Pair creation of bosons on a graph of five sites and five bonds

The a are boson annihilation operators. Enclose the lowest eigenvalue E₀ of
  (a) H = 10a₁†a₁ + 8a₂†a₂ + 8a₃†a₃ + 7a₄†a₄ + 7a₅†a₅ + (3a₁a₂ + 3a₁a₃ + a₂a₄ + a₃a₄ + 3a₄a₅ + h.c.)
  (b) H = 8a₁†a₁ + 6a₂†a₂ + 6a₃†a₃ + 8a₄†a₄ + 6a₅†a₅ + (a₁a₂ + a₁a₃ + a₂a₄ + a₃a₄ + 2a₄a₅ + h.c.)
  (c) H = 8a₁†a₁ + 7a₂†a₂ + 7a₃†a₃ + 7a₄†a₄ + 7a₅†a₅ + (3a₁a₂ + 3a₁a₃ + 2a₂a₄ + 2a₃a₄ + a₄a₅ + h.c.)

Bounds are rounded outwards (lower ones down, upper ones up). Percentages come from the rounded numbers as printed.

(a) Write |A|² for A†A, and share each pair term between the squares of its two sites:
  |6a₁ + a₂† + a₃†|² = 2 + 36a₁†a₁ + a₂†a₂ + a₃†a₃ + (6a₁a₂ + 6a₁a₃ + a₃†a₂ + h.c.)
  |3a₁† + 14a₂ + a₄†|² = 10 + 9a₁†a₁ + 196a₂†a₂ + a₄†a₄ + (42a₁a₂ + 3a₄†a₁ + 14a₂a₄ + h.c.)
  |3a₁† + 14a₃ + a₄†|² = 10 + 9a₁†a₁ + 196a₃†a₃ + a₄†a₄ + (42a₁a₃ + 3a₄†a₁ + 14a₃a₄ + h.c.)
  |a₂† + a₃† + 12a₄ + 3a₅†|² = 11 + a₂†a₂ + a₃†a₃ + 144a₄†a₄ + 9a₅†a₅ + (a₃†a₂ + 12a₂a₄ + 3a₅†a₂ + 12a₃a₄ + 3a₅†a₃ + 36a₄a₅ + h.c.)
  |a₄† + 4a₅|² = 1 + a₄†a₄ + 16a₅†a₅ + (4a₄a₅ + h.c.)
Subtracting these from H with weights 1/4, 1/28, 1/28, 1/24, 3/8 leaves R, where
  168R = −344 + 60a₁†a₁ + 119a₂†a₂ + 119a₃†a₃ + 93a₄†a₄ + 105a₅†a₅ − (36a₄†a₁ + 49a₃†a₂ + 21a₅†a₂ + 21a₅†a₃ + h.c.).
Its quadratic part is diagonally dominant, hence nonnegative, so E₀ ≥ −43/21 ≥ −2.0477.

For an upper bound, take (14 − 2a₁†a₂† − 2a₁†a₃† − a₂†a₄† − a₃†a₄† − 3a₄†a₅†)|0⟩. With amplitudes v₀ and vᵢⱼ, pair couplings g and frequencies ω, the energy is 2v₀Σ gᵢⱼvᵢⱼ + Σ (ωᵢ + ωⱼ)vᵢⱼ² over the squared norm. So ⟨H⟩ = [28·(−23) + 18·4 + 18·4 + 15 + 15 + 14·9]/215 = −8/5 = −1.6.

Hence −2.0477 ≤ E₀ ≤ −1.6, a gap of 28% of the trial energy's depth below the vacuum (at 0). Numerically (uncertified) E₀ ≈ −1.9106, so the upper bound has 69% of the slack.

(b) Take
  |14a₁ + a₂† + a₃†|² = 2 + 196a₁†a₁ + a₂†a₂ + a₃†a₃ + (14a₁a₂ + 14a₁a₃ + a₃†a₂ + h.c.)
  |a₁† + 10a₂ + a₄†|² = 2 + a₁†a₁ + 100a₂†a₂ + a₄†a₄ + (10a₁a₂ + a₄†a₁ + 10a₂a₄ + h.c.)
  |a₁† + 10a₃ + a₄†|² = 2 + a₁†a₁ + 100a₃†a₃ + a₄†a₄ + (10a₁a₃ + a₄†a₁ + 10a₃a₄ + h.c.)
  |a₂† + a₃† + 14a₄ + 2a₅†|² = 6 + a₂†a₂ + a₃†a₃ + 196a₄†a₄ + 4a₅†a₅ + (a₃†a₂ + 14a₂a₄ + 2a₅†a₂ + 14a₃a₄ + 2a₅†a₃ + 28a₄a₅ + h.c.)
  |a₄† + 5a₅|² = 1 + a₄†a₄ + 25a₅†a₅ + (5a₄a₅ + h.c.)
Subtracting these from H with weights 1/28, 1/20, 1/20, 1/28, 1/5 leaves R, where
  70R = −48 + 63a₁†a₁ + 65a₂†a₂ + 65a₃†a₃ + 49a₄†a₄ + 60a₅†a₅ − (7a₄†a₁ + 5a₃†a₂ + 5a₅†a₂ + 5a₅†a₃ + h.c.).
Its quadratic part is diagonally dominant, hence nonnegative, so E₀ ≥ −24/35 ≥ −0.6858.

For an upper bound, take (14 − a₁†a₂† − a₁†a₃† − a₂†a₄† − a₃†a₄† − 2a₄†a₅†)|0⟩. So ⟨H⟩ = [28·(−8) + 14 + 14 + 14 + 14 + 14·4]/204 = −28/51 ≤ −0.5490.

Hence −0.6858 ≤ E₀ ≤ −0.5490, a gap of 25% of the trial energy's depth below the vacuum (at 0). Numerically E₀ ≈ −0.5902, so the lower bound has 70% of the slack.

(c) Take
  |4a₁ + a₂† + a₃†|² = 2 + 16a₁†a₁ + a₂†a₂ + a₃†a₃ + (4a₁a₂ + 4a₁a₃ + a₃†a₂ + h.c.)
  |3a₁† + 10a₂ + 2a₄†|² = 13 + 9a₁†a₁ + 100a₂†a₂ + 4a₄†a₄ + (30a₁a₂ + 6a₄†a₁ + 20a₂a₄ + h.c.)
  |3a₁† + 12a₃ + 2a₄†|² = 13 + 9a₁†a₁ + 144a₃†a₃ + 4a₄†a₄ + (36a₁a₃ + 6a₄†a₁ + 24a₃a₄ + h.c.)
  |2a₂† + 2a₃† + 12a₄ + a₅†|² = 9 + 4a₂†a₂ + 4a₃†a₃ + 144a₄†a₄ + a₅†a₅ + (4a₃†a₂ + 24a₂a₄ + 2a₅†a₂ + 24a₃a₄ + 2a₅†a₃ + 12a₄a₅ + h.c.)
  |a₄† + 12a₅|² = 1 + a₄†a₄ + 144a₅†a₅ + (12a₄a₅ + h.c.)
Subtracting these from H with weights 3/8, 1/20, 1/24, 1/24, 1/24 leaves R, where
  120R = −283 + 141a₁†a₁ + 175a₂†a₂ + 55a₃†a₃ + 71a₄†a₄ + 115a₅†a₅ − (66a₄†a₁ + 65a₃†a₂ + 10a₅†a₂ + 10a₅†a₃ + h.c.).
The quadratic part of 120R is (3/47)|47a₁ − 22a₄|² + (1885/47)|a₄|² + (5/11)|−13a₂ + 11a₃ − 2a₅|² + (40/33)|9a₂ − 2a₅|² + (325/3)|a₅|², so E₀ ≥ −283/120 ≥ −2.3584.

For an upper bound, take (16 − 3a₁†a₂† − 3a₁†a₃† − 2a₂†a₄† − 2a₃†a₄† − a₄†a₅†)|0⟩. So ⟨H⟩ = [32·(−27) + 15·9 + 15·9 + 14·4 + 14·4 + 14]/283 = −468/283 ≤ −1.6537.

Hence −2.3584 ≤ E₀ ≤ −1.6537, a gap of 43% of the trial energy's depth below the vacuum (at 0). Numerically E₀ ≈ −2.1427, so the upper bound has 69% of the slack.